Li₃Be¹²⁺ as an irregular cluster: a lower bound from the local energy, built term by term

An electron moves around these fixed nuclei, with positions (x, y, z) in bohr:
  1: charge 4 at (0.02, 0.1, 0.05)
  2: charge 3 at (−0.04, −0.25, 0.01)
  3: charge 3 at (−0.39, 0.01, −0.07)
  4: charge 3 at (0.36, −0.02, −0.07)
E is the ground-state energy. In atomic units, without the constant repulsion between the nuclei, H = −∇²/2 + V, where V is the sum over the nuclei of −(charge)/(distance from the nucleus). Write Δ for ∇².
A variational calculation with many Gaussians gives E ≈ −31.49 (computed). The task is to prove a lower bound without a basis set.

Terms that are alike share a coefficient, and are written as sums:
  Σ is over all the nuclei
  Σ_A is over nucleus 1
  Σ_B is over nucleus 2
  Σ_C is over nucleus 3
  Σ_D is over nucleus 4
  Σ_K is over the pair (1, 2), 0.36 apart
  Σ_M is over the pair (1, 3), 0.44 apart
  Σ_N is over the pair (2, 3), 0.44 apart
  Σ_O is over the pair (2, 4), 0.47 apart
  Σ_U is over the triple (1, 2, 3)
Inside a sum, a, b and d are the electron's distances from the first, second and third nucleus. So |∇a| = 1 and Δa = 2/a, and c = ∇a·∇b is the cosine of the angle between the directions to the two nuclei. Also r² = x² + y² + z².

The local energy of φ = exp(−S) is
  W = Hφ/φ = V + ΔS/2 − |∇S|²/2.
For any state ψ, integration by parts gives ⟨ψ|H − W|ψ⟩ = ∫|∇ψ − ψ∇φ/φ|²/2 ≥ 0, so E ≥ inf W (Barta's inequality). Here S must be finite inside the region. It may have cusps, but no kink across a surface, which would add a delta function to W. W is concave in the coefficients of S, so optimizing them is a convex problem with one constraint for each configuration, and only a few constraints are active. Adding a multiple of f to S changes W at the rate Δf/2 − ∇S·∇f. It can raise the best bound by at most its coefficient times the sum of these rates, weighted by the active constraints' Lagrange multipliers. Limits are for ε → 0⁺. Where W diverges, the constraint is that its leading coefficient is not negative, and the rates are those of that coefficient. The rates use the printed coefficients. Multipliers and optimized values are only computed. The multipliers add up to 1, apart from those where W diverges, and negligible ones are left out. “Proved” means that W ≥ the bound was verified for all configurations by interval arithmetic on boxes, with 1/r as a coordinate far away, and with each pole bounded through its coefficient. Proved bounds are rounded down, and the gaps and their percentages come from the bounds and E as printed.

Start with S = α Σ_A(a) + β Σ_B(a) + γ Σ_C(a) + δ Σ_D(a), a product of orbitals on all the nuclei. W's poles at the nuclei must not be negative, so α ≥ 4, β ≥ 3, γ ≥ 3 and δ ≥ 3. But far away all the ∇a are parallel, so |∇S|² tends to at least 169, and the best bound is only −169/2. S needs each cusp only near its own nucleus.

Each new term comes from a scan of simple ones, with additive constants sized from the variational calculation. Every candidate in turn is added, with all the coefficients roughly optimized, and one is picked by how close its bound comes to the computed E, with a penalty for a long formula. The other candidates shown are sampled afterwards, favouring those that gain, but leaving out any that beat it or nearly tie. Pairs of the candidates shown are tried too, though some may be skipped. A pair is kept only if it looks clearly better than those tried that include the term picked and have no tiny coefficient. The search also tries dropping a term that it added earlier, or changing any additive constant in it. These tries are reported only when they are adopted.

Round 1. About 440 candidates are tried for a term ηf, including these:
  f = Σ_B(√(0.2 + a²)), Δf = Σ_B(3/√(0.2 + a²) − a²/((0.2 + a²)√(0.2 + a²))).
  f = Σ_M(ln(0.2 + (a − b)²)), Δf = Σ_M(4(a − b)/(a(0.2 + (a − b)²)) − 4(a − b)/(b(0.2 + (a − b)²)) + 4(1 − c)/(0.2 + (a − b)²) + 8(a − b)²(c − 1)/(0.2 + (a − b)²)²).
  f = ln(Σ_A(exp(−3a)) + 1.5 Σ_B(exp(−3a)) + Σ_C(exp(−3a)) + Σ_D(exp(−3a))).
  f = ln(2 Σ_A(exp(−4a)) + Σ_B(exp(−4a)) + Σ_C(exp(−4a)) + Σ_D(exp(−4a))).
  f = ln(Σ_A(exp(−2a)) + 1.5 Σ_B(exp(−2a)) + Σ_C(exp(−2a)) + Σ_D(exp(−2a))).
With all the coefficients optimized again:
  f | best η | bound
  Σ_B(√(0.2 + a²)) | −2.6 | −63.1
  Σ_M(ln(0.2 + (a − b)²)) | −0.65 | −53.5
  ln(Σ_A(exp(−3a)) + 1.5 Σ_B(exp(−3a)) + Σ_C(exp(−3a)) + Σ_D(exp(−3a))) | −1.8 | −33.1
  ln(2 Σ_A(exp(−4a)) + Σ_B(exp(−4a)) + Σ_C(exp(−4a)) + Σ_D(exp(−4a))) | −1.1 | −32.5
  ln(Σ_A(exp(−2a)) + 1.5 Σ_B(exp(−2a)) + Σ_C(exp(−2a)) + Σ_D(exp(−2a))) | −4.3 | −33.5
Keep ln(2 Σ_A(exp(−4a)) + Σ_B(exp(−4a)) + Σ_C(exp(−4a)) + Σ_D(exp(−4a))), so that S = α Σ_A(a) + β Σ_B(a) + γ Σ_C(a) + δ Σ_D(a) + η ln(2 Σ_A(exp(−4a)) + Σ_B(exp(−4a)) + Σ_C(exp(−4a)) + Σ_D(exp(−4a))).
With η = −1.1, δ = 0.42, γ = 0.4, β = 0.67 and α = 0.86, E ≥ −32.6 is proved, which leaves a gap of 1.1 to the computed E.
At the optimum, the active constraints are:
  (1) (−0.025, −0.084, −0.177), 0.25 from nucleus 2: multiplier 0.51
  (2) (0.06, 0.22, 0.06), 0.13 from nucleus 1: multiplier 0.37
  (3) (−0.08, −0.33, 0.01), 0.089 from nucleus 2: multiplier 0.12

Round 2. About 390 candidates are tried for a term ζf, including these:
  f = √(0.2 + r²), Δf = 3/√(0.2 + r²) − r²/((0.2 + r²)√(0.2 + r²)).
  f = 1/Σ(a), for which, with m for the sum, ∇m = Σ((1)∇a), Δm = Σ(2/a) and Δf = 2|∇m|²/m³ − Δm/m².
  f = ln(Σ_A(exp(−4a)) + 0.2 Σ_B(exp(−4a)) + Σ_C(exp(−4a)) + Σ_D(exp(−4a))).
  f = √(0.02 + r²), Δf = 3/√(0.02 + r²) − r²/((0.02 + r²)√(0.02 + r²)).
  f = z/√(0.02 + r²), Δf = 3r²z/((0.02 + r²)²√(0.02 + r²)) − 5z/((0.02 + r²)√(0.02 + r²)).
  f = ln(Σ_A(exp(−4a)) + 0.5 Σ_B(exp(−4a)) + Σ_C(exp(−4a)) + Σ_D(exp(−4a))).
With all the coefficients optimized again:
  f | rates at (1), (2), (3) | weighted sum | best ζ | bound
  √(0.2 + r²) | 1.2, −0.00073, −1.3 | 0.46 | 1.5 | −32.20
  1/Σ(a) | −0.22, 4.3, 3.9 | 1.9 | 0.20 | −32.29
  ln(Σ_A(exp(−4a)) + 0.2 Σ_B(exp(−4a)) + Σ_C(exp(−4a)) + Σ_D(exp(−4a))) | 2.8, −0.97, 5.2 | 1.7 | 0.12 | −32.41
  √(0.02 + r²) | 1.47, −0.943, −2.66 | 0.082 | no gain (meaning under about 1% of what is left to gain)
  z/√(0.02 + r²) | 25, −3.3, −0.090 | 12 | 0.0075 | −32.49
  ln(Σ_A(exp(−4a)) + 0.5 Σ_B(exp(−4a)) + Σ_C(exp(−4a)) + Σ_D(exp(−4a))) | 2.5, −0.24, −1.6 | 0.99 | 0.18 | −32.40
Keep √(0.2 + r²), so that S = α Σ_A(a) + β Σ_B(a) + γ Σ_C(a) + δ Σ_D(a) + η ln(2 Σ_A(exp(−4a)) + Σ_B(exp(−4a)) + Σ_C(exp(−4a)) + Σ_D(exp(−4a))) + ζ√(0.2 + r²).
With ζ = 1.5, η = −1.26, δ = 0.13, γ = 0.08, β = 0.4 and α = 0.18, E ≥ −32.22 is proved, which leaves a gap of 0.73.

Round 3. About 390 candidates are tried for a term κf, including these:
  f = ln(Σ(1/(0.03 + a²))), for which, with m for the sum, ∇m = Σ((−2a/(0.03 + a²)²)∇a), Δm = Σ(8a²/(0.03 + a²)³ − 6/(0.03 + a²)²) and Δf = Δm/m − |∇m|²/m².
  f = Σ_K(ab/(1 + a + b)), Δf = Σ_K(2a/(b(1 + a + b)) + 2b/(a(1 + a + b)) + 2c/(1 + a + b) − 2a(2 + c)/(1 + a + b)² − 2b(2 + c)/(1 + a + b)² + 4ab(1 + c)/(1 + a + b)³).
  f = ln(Σ(1/(0.3 + a²))), for which, with m for the sum, ∇m = Σ((−2a/(0.3 + a²)²)∇a), Δm = Σ(8a²/(0.3 + a²)³ − 6/(0.3 + a²)²) and Δf = Δm/m − |∇m|²/m².
  f = Σ_U(abd/(a + b + d)³).
  f = Σ_O(ab/(1 + a + b)), Δf = Σ_O(2a/(b(1 + a + b)) + 2b/(a(1 + a + b)) + 2c/(1 + a + b) − 2a(2 + c)/(1 + a + b)² − 2b(2 + c)/(1 + a + b)² + 4ab(1 + c)/(1 + a + b)³).
  f = ln(Σ_A(exp(−8a)) + 0.5 Σ_B(exp(−8a)) + Σ_C(exp(−8a)) + Σ_D(exp(−8a))).
With all the coefficients optimized again:
  f | best κ | bound
  ln(Σ(1/(0.03 + a²))) | 0.034 | −32.13
  Σ_K(ab/(1 + a + b)) | 0.68 | −32.04
  ln(Σ(1/(0.3 + a²))) | −0.13 | −32.12
  Σ_U(abd/(a + b + d)³) | no gain
  Σ_O(ab/(1 + a + b)) | 0.30 | −32.08
  ln(Σ_A(exp(−8a)) + 0.5 Σ_B(exp(−8a)) + Σ_C(exp(−8a)) + Σ_D(exp(−8a))) | 0.067 | −31.99
Keep ln(Σ_A(exp(−8a)) + 0.5 Σ_B(exp(−8a)) + Σ_C(exp(−8a)) + Σ_D(exp(−8a))), so that S = α Σ_A(a) + β Σ_B(a) + γ Σ_C(a) + δ Σ_D(a) + η ln(2 Σ_A(exp(−4a)) + Σ_B(exp(−4a)) + Σ_C(exp(−4a)) + Σ_D(exp(−4a))) + ζ√(0.2 + r²) + κ ln(Σ_A(exp(−8a)) + 0.5 Σ_B(exp(−8a)) + Σ_C(exp(−8a)) + Σ_D(exp(−8a))).
With κ = 0.07, ζ = 1.6, η = −1.56, δ = 0.04, γ = −0.02, β = 0.26 and α = −0.22, E ≥ −32 is proved, which leaves a gap of 0.51.
At the optimum, the active constraints are:
  (1) (−0.14, −0.25, 0.19), 0.21 from nucleus 2: multiplier 0.36
  (2) (0.28, 0.01, 0.08), 0.17 from nucleus 4: multiplier 0.33
  (3) (−0.22, −0.07, 0.11), 0.26 from nucleus 3: multiplier 0.27
  (4) (0.03, 0.13, 0.06), 0.033 from nucleus 1: multiplier 0.04

Round 4. About 380 candidates are tried for a term νf, including these:
  f = Σ_B(ln(0.1 + a)), Δf = Σ_B(2/(a(0.1 + a)) − 1/(0.1 + a)²).
  f = Σ_N(ln(0.05 + ab)), Δf = Σ_N(2a/(b(0.05 + ab)) + 2b/(a(0.05 + ab)) + 2c/(0.05 + ab) − a²/(0.05 + ab)² − b²/(0.05 + ab)² − 2abc/(0.05 + ab)²).
  f = Σ_B(a²/(0.3 + a)), Δf = Σ_B(6/(0.3 + a) − 6a/(0.3 + a)² + 2a²/(0.3 + a)³).
  f = Σ_C(1/(0.02 + a²)), Δf = Σ_C(8a²/(0.02 + a²)³ − 6/(0.02 + a²)²).
With all the coefficients optimized again:
  f | rates at (1), (2), (3), (4) | weighted sum | best ν | bound
  Σ_B(ln(0.1 + a)) | −4.7, −3.3, −0.23, −8.0 | −3.2 | −0.033 | −31.90
  Σ_N(ln(0.05 + ab)) | −5.7, −7.0, 5.4, −10 | −3.3 | −0.037 | −31.88
  Σ_B(a²/(0.3 + a)) | 0.82, −0.37, 1.4, −2.1 | 0.47 | 0.25 | −31.91
  Σ_C(1/(0.02 + a²)) | 67, 25, 4.8, 67 | 36 | 0.00050 | −31.98
Keep Σ_N(ln(0.05 + ab)), so that S = α Σ_A(a) + β Σ_B(a) + γ Σ_C(a) + δ Σ_D(a) + η ln(2 Σ_A(exp(−4a)) + Σ_B(exp(−4a)) + Σ_C(exp(−4a)) + Σ_D(exp(−4a))) + ζ√(0.2 + r²) + κ ln(Σ_A(exp(−8a)) + 0.5 Σ_B(exp(−8a)) + Σ_C(exp(−8a)) + Σ_D(exp(−8a))) + ν Σ_N(ln(0.05 + ab)).
With ν = −0.04, κ = 0.07, ζ = 1.7, η = −1.59, δ = 0.03, γ = 0.035, β = 0.286 and α = −0.32, E ≥ −31.9 is proved, which leaves a gap of 0.41.

Round 5. About 370 candidates are tried for a term τf, including these:
  f = Σ_M(1/(0.05 + ab)), Δf = Σ_M(−2a/(b(0.05 + ab)²) − 2b/(a(0.05 + ab)²) − 2c/(0.05 + ab)² + 2a²/(0.05 + ab)³ + 2b²/(0.05 + ab)³ + 4abc/(0.05 + ab)³).
  f = ln(Σ_A(exp(−3a)) + Σ_B(exp(−3a)) + Σ_C(exp(−3a)) + 1.5 Σ_D(exp(−3a))).
  f = ln(Σ_A(exp(−4a)) + 0.5 Σ_B(exp(−4a)) + Σ_C(exp(−4a)) + Σ_D(exp(−4a))).
  f = Σ_M(1/(0.02 + ab)), Δf = Σ_M(−2a/(b(0.02 + ab)²) − 2b/(a(0.02 + ab)²) − 2c/(0.02 + ab)² + 2a²/(0.02 + ab)³ + 2b²/(0.02 + ab)³ + 4abc/(0.02 + ab)³).
  f = ln(Σ_A(exp(−3a)) + 0.5 Σ_B(exp(−3a)) + Σ_C(exp(−3a)) + Σ_D(exp(−3a))).
With all the coefficients optimized again:
  f | best τ | bound
  Σ_M(1/(0.05 + ab)) | −0.00062 | −31.871
  ln(Σ_A(exp(−3a)) + Σ_B(exp(−3a)) + Σ_C(exp(−3a)) + 1.5 Σ_D(exp(−3a))) | −0.17 | −31.800
  ln(Σ_A(exp(−4a)) + 0.5 Σ_B(exp(−4a)) + Σ_C(exp(−4a)) + Σ_D(exp(−4a))) | −0.14 | −31.808
  Σ_M(1/(0.02 + ab)) | −0.00014 | −31.874
  ln(Σ_A(exp(−3a)) + 0.5 Σ_B(exp(−3a)) + Σ_C(exp(−3a)) + Σ_D(exp(−3a))) | −0.19 | −31.805
Keep ln(Σ_A(exp(−3a)) + Σ_B(exp(−3a)) + Σ_C(exp(−3a)) + 1.5 Σ_D(exp(−3a))), so that S = α Σ_A(a) + β Σ_B(a) + γ Σ_C(a) + δ Σ_D(a) + η ln(2 Σ_A(exp(−4a)) + Σ_B(exp(−4a)) + Σ_C(exp(−4a)) + Σ_D(exp(−4a))) + ζ√(0.2 + r²) + κ ln(Σ_A(exp(−8a)) + 0.5 Σ_B(exp(−8a)) + Σ_C(exp(−8a)) + Σ_D(exp(−8a))) + ν Σ_N(ln(0.05 + ab)) + τ ln(Σ_A(exp(−3a)) + Σ_B(exp(−3a)) + Σ_C(exp(−3a)) + 1.5 Σ_D(exp(−3a))).
With τ = −0.18, ν = −0.04, κ = 0.08, ζ = 1.7, η = −1.515, δ = −0.093, γ = −0.038, β = 0.244 and α = −0.256, E ≥ −31.81 is proved, which leaves a gap of 0.32.

In all, S = −0.256 Σ_A(a) + 0.244 Σ_B(a) − 0.038 Σ_C(a) − 0.093 Σ_D(a) − 1.515 ln(2 Σ_A(exp(−4a)) + Σ_B(exp(−4a)) + Σ_C(exp(−4a)) + Σ_D(exp(−4a))) + 1.7√(0.2 + r²) + 0.08 ln(Σ_A(exp(−8a)) + 0.5 Σ_B(exp(−8a)) + Σ_C(exp(−8a)) + Σ_D(exp(−8a))) − 0.04 Σ_N(ln(0.05 + ab)) − 0.18 ln(Σ_A(exp(−3a)) + Σ_B(exp(−3a)) + Σ_C(exp(−3a)) + 1.5 Σ_D(exp(−3a)))
gives E ≥ −31.81. The gap is 1.0% of the binding energy, −E.